Stability against breakup of charges (+3, +3, −2, −2, −2) of masses (1, 1, 1, 1, 1) in a plane

Five point charges move in a continuous plane, with H = Σ pᵢ²/2mᵢ + Σᵢ<ⱼ qᵢqⱼ/rᵢⱼ and ħ = 1. Particles 1 to 5 have charges +3, +3, −2, −2, −2 and masses 1, 1, 1, 1, 1. E is the bottom of the spectrum, at zero total momentum. No exclusion principle is imposed, as if identical particles were bosons or all had different internal states. Labels such as 13 name groups of particles. Is there a bound state, and by how much?

All bounds are rounded outwards (lower ones down, upper ones up). Percentages come from the printed numbers and, except the first trial function's, are rounded down.

By the HVZ theorem the continuum starts at the lowest breakup into two fragments. A trial energy proves binding only against lower bounds on those. A fragment with no attraction counts as 0, and a pair with attraction −g/r and ν = 1/mᵢ + 1/mⱼ has −2g²/ν. Triples are bounded below by a verified local energy (Barta) or by their pairs, and quadruples by a splitting into triples. Upper bounds come from Gaussians or from their own breakups. Rounded outwards:
13, 14, 15, 23, 24, 25: g = 6, ν = 2, energy −36
123, 124, 125: [−36.069, −36.000], not shown to be below its pair 13
134, 135, 145, 234, 235, 245: [−49.163, −48.904], at least 35% below its pair 13
1234, 1235, 1245: [−88.749, −75.393]
1345, 2345: [−54.813, −48.904]

The breakups, up to symmetry, are:
fragments | their charges | energy
134 + 25 | −1, +1 | [−85.163, −84.904]
1234 + 5 | +2, −2 | [−88.749, −75.393]
1345 + 2 | −3, +3 | [−54.813, −48.904]
123 + 45 | +4, −4 | [−36.069, −36.000]
345 + 12 | −6, +6 | 0
The threshold is in [−88.749, −84.904]. If the lowest breakup has oppositely charged fragments, their 1/r tail binds them. Here every breakup is of that type. So the system is bound whatever a trial function gives.

A first trial function is exp(−Σ aᵢⱼrᵢⱼ²), with a₁₃ = a₁₄ = a₁₅ = a₂₃ = a₂₄ = a₂₅ = 4.8 and the rest zero. Its kinetic energy is Σaν ≈ (6 × 4.8 × 2) ≈ 57.6. Each ⟨1/r⟩ is √(2π/Ω), where Ω is the pair's resistance in a network of conductances aᵢⱼ: Ω₁₂ = 0.1389, Ω₁₃ = Ω₁₄ = Ω₁₅ = Ω₂₃ = Ω₂₄ = Ω₂₅ = 0.1389, Ω₃₄ = Ω₃₅ = Ω₄₅ = 0.2083. The potential energy is 9 × 6.726 − 36 × 6.726 + 12 × 5.492 ≈ −115.7. The total, about −58.1, is 35% short of −88.749.

Sums of such Gaussians, symmetrized and with every aᵢⱼ locally optimized as a random search adds terms, under a growing cap on their widths, give in ball arithmetic the upper bounds U. Margins are relative, and rounded down.
Gaussians | U | margin below −88.749 | below −84.904 (no proof) | seconds
1 | −85.6 | −3.55% | 0.819% | 0.04
4 | −99.0 | 11.5% | 16.6% | 0.2
12 | −102.2 | 15.1% | 20.3% | 1.2
35 | −102.838 | 15.8% | 21.1% | 3.8
100 | −102.918 | 15.9% | 21.2% | 14
300 | −102.926 | 15.9% | 21.2% | 82

U first passes −88.749 with four Gaussians. The system is bound, by at least 14.1. A separate splitting of H into triples gives E ≥ −141.43, so the binding energy is at most 56.6.

In the last trial state (⟨1/r⟩ is rounded so as to raise the energy, and ⟨r⟩ is uncertified):
pairs | qᵢqⱼ | ⟨1/r⟩ | ⟨r⟩ | ⟨r⟩ of the pair alone
12 | +9 | 5.3170 | 0.274 | –
13, 14, 15, 23, 24, 25 | −6 | 8.9191 | 0.226 | 0.167
34, 35, 45 | +4 | 5.6154 | 0.280 | –